Lehmann's bounds on four ¹A′ levels of BHeH⁶⁺ (equilateral triangle, R = 1 bohr)

Two electrons move in the continuum around fixed nuclei: B, He and H form an equilateral triangle of side R, where R = 1. In atomic units Ĥ = h₁ + h₂ + 1/r₁₂, with h = −∇²/2 − 5/r_B − 2/r_He − 1/r_H. Energies omit the nuclear repulsion, 2/1 + 5/1 + 10/1 = 17. The point group is Cs, with B at (0.33, 0, 0), He at (−0.61, 0.33, 0) and H at (−0.43, −0.65, 0). In the sector ¹A′ (totally symmetric), the levels are E₀ ≤ E₁ ≤ …, with each multiplet counted once. Enclose the lowest few together.

Energy bounds are rounded outwards (lower ones and ρ down, upper ones up), and certified gaps are rounded up. Heights above E₀ and their percentages come from the printed bounds.

The states of h below −1.5 are counted by the eigenvalues above 1 of its Birman–Schwinger kernel. Expanding that in 1950 Sturmians, with a bound on the rest, shows that eigenvalue number 31 is at most 0.966, so there are only 30: 20×a′ + 10×a″. Gaussian orbitals |i⟩ approximate those, and 6×a′ + 2×a″ more allow for correlation. Bounds on their residuals prove h ≥ Σ eᵢ|i⟩⟨i| − 1.5(1 − P), where P projects on all 38. These are the main ones used below, with their radius about the centre of charge, their mean inverse distance from each kind of centre (which shows where they sit) and their e:

orbital | √⟨r²⟩ | ⟨1/r_B⟩ | ⟨1/r_He⟩ | ⟨1/r_H⟩ | e
1a′ | 0.467 | 4.98 | 1.02 | 1.02 | −15.538
2a′ | 0.808 | 1.35 | 2.23 | 1.23 | −7.781
3a′ | 0.936 | 1.31 | 1.05 | 1.45 | −6.129
4a′ | 1.3 | 1.37 | 0.68 | 0.70 | −5.066
5a′ | 1.2 | 1.09 | 1.29 | 0.90 | −4.093
6a′ | 1.4 | 0.92 | 0.88 | 1.06 | −3.731
7a′ | 1.8 | 0.74 | 0.85 | 0.64 | −3.374

Without repulsion a configuration has its bare energy, the sum of its e. A state with an electron outside P is only known to lie above −15.538 − 1.5 = −17.038, a ceiling on every bound from these orbitals. Bazley's projection restores part of the repulsion: by Cauchy–Schwarz, 1/r₁₂ is at least the operator that is (Q r₁₂ Q)⁻¹ on a set Q of configurations and 0 elsewhere, so that replacement lowers every level.

Alone in Q, a configuration is lifted by 1/⟨r₁₂⟩, which is less than its true ⟨1/r₁₂⟩, while the others stay at their bare energies. The lowest few are:

sector | configuration | bare | ⟨r₁₂⟩ | bare + 1/⟨r₁₂⟩ | ⟨1/r₁₂⟩
¹A′ | (1a′)² | −15.538 − 15.538 = −31.076 | 0.4406 | −28.81 | 3.11
¹A′ | 1a′ 2a′ | −15.538 − 7.781 = −23.319 | 0.9679 | −22.29 | 1.36
¹A′ | 1a′ 3a′ | −15.538 − 6.129 = −21.667 | 0.9402 | −20.60 | 1.37
¹A′ | 1a′ 4a′ | −15.538 − 5.066 = −20.604 | 1.061 | −19.66 | 1.32
¹A′ | 1a′ 5a′ | −15.538 − 4.093 = −19.631 | 1.230 | −18.82 | 1.10
¹A′ | 1a′ 6a′ | −15.538 − 3.731 = −19.269 | 1.461 | −18.58 | 0.920
¹A′ | 1a′ 7a′ | −15.538 − 3.374 = −18.912 | 1.739 | −18.34 | 0.729

That projection supplies a ρ ≤ Eₙ. Take the lowest n Ritz functions ψ of K correlated Gaussians, with upper bounds λ and residuals r = (Ĥ − λ)ψ. If their matrix of (Ĥ − x)(Ĥ − ρ) has k negative eigenvalues, then at least k levels lie between x and ρ, so Eₙ₋ₖ > x. That is Lehmann's bound. Even with half its kinetic energy, h is certified to stay above −30. So with T the electrons' kinetic energy and any s > 0, Ĥ + c ≥ (T + s)/2 for c = 60 + s/2. Dividing the product by Ĥ + c gives a weighted bound, in which (ρ + c)μ takes the place of ‖r‖² when x is near λ, for a certified μ ≥ 2⟨r|(T + s)⁻¹|r⟩. For comparison, "one by one" estimates the gap from applying that to single functions from the top down, each taking as its ρ the better of the result for the level above and Bazley's bound on it.

¹A′ has 26·27/2 (a′⊗a′) + 12·13/2 (a″⊗a″) = 429 configurations. With Q made from the lowest orbitals:

orbitals | size of Q | E₀ ≥ | E₁ ≥ | E₂ ≥ | E₃ ≥ | E₄ ≥
1 | 1 | −28.807 | −23.319 | −21.667 | −20.604 | −19.631
2 | 3 | −28.764 | −22.251 | −21.667 | −20.604 | −19.631
3 | 6 | −28.760 | −22.248 | −20.604 | −20.600 | −19.631
4 | 7 | −28.756 | −22.247 | −20.604 | −20.600 | −19.631
6 | 16 | −28.705 | −22.219 | −20.594 | −19.621 | −19.269
9 | 31 | −28.691 | −22.190 | −20.579 | −19.613 | −18.786
13 | 55 | −28.688 | −22.188 | −20.543 | −19.612 | −18.771
30 | 265 | −28.663 | −22.171 | −20.528 | −19.559 | −18.733
34 | 342 | −28.593 | −22.105 | −20.513 | −19.552 | −18.678
38 | 429 | −28.401 | −22.082 | −20.453 | −19.458 | −18.668

Take n = 4, ρ = −18.668, s = 20 and c = 70. In brackets is each Ritz value's gap to its weighted lower bound, with both rounded outwards:

K | λ₀ | λ₁ | λ₂ | λ₃ | seconds
8 | −27.629 (32.592) | −21.260 (21.452) | −19.725 (16.371) | −18.876 (13.604) | 0.2
16 | −28.035 (6.066) | −21.804 (7.094) | −20.138 (8.339) | −19.235 (7.120) | 0.3
32 | −28.095 (0.230) | −21.968 (2.236) | −20.311 (2.710) | −19.360 (2.591) | 0.8
64 | −28.110 (0.041) | −22.000 (0.249) | −20.381 (0.740) | −19.382 (0.859) | 2.4
128 | −28.1132 (0.0077) | −22.007 (0.049) | −20.392 (0.131) | −19.390 (0.191) | 7.7
256 | −28.1137 (0.0013) | −22.0082 (0.0088) | −20.394 (0.020) | −19.392 (0.031) | 28

At K = 256, the certified gaps compare with the estimates from the matrix's diagonal alone:

level | ‖r‖²/(ρ − λ) | unweighted gap | μ(ρ + c)/(ρ − λ) | weighted gap | one by one
E₀ | 9.48/9.4457 ≈ 1.0 | 5.0 | 0.000223·51.332/9.4457 ≈ 0.0012 | 0.0013 | 0.0018
E₁ | 11.1/3.3402 ≈ 3.3 | 7.1 | 0.000565·51.332/3.3402 ≈ 0.0087 | 0.0088 | 0.018
E₂ | 11.3/1.726 ≈ 6.5 | 6.6 | 0.000651·51.332/1.726 ≈ 0.019 | 0.020 | 0.034
E₃ | 9.85/0.724 ≈ 14 | 6.0 | 0.000423·51.332/0.724 ≈ 0.030 | 0.031 | 0.030

Unweighted, λ − ‖r‖²/(ρ − λ) is lower for the top function (about −33.39) than for the first (−29.11), and counting down from ρ gives the lowest bound to E₀.

level | leading configurations (uncertified) | best enclosure | height above E₀
E₀ | (1a′)² 98% | [−28.1150, −28.1137] | —
E₁ | 1a′ 2a′ 98% | [−22.0170, −22.0082] | [6.0967, 6.1068] (±0.083%)
E₂ | 1a′ 3a′ 97% | [−20.414, −20.394] | [7.6997, 7.7210] (±0.14%)
E₃ | 1a′ 4a′ 95% | [−19.423, −19.392] | [8.6907, 8.7230] (±0.19%)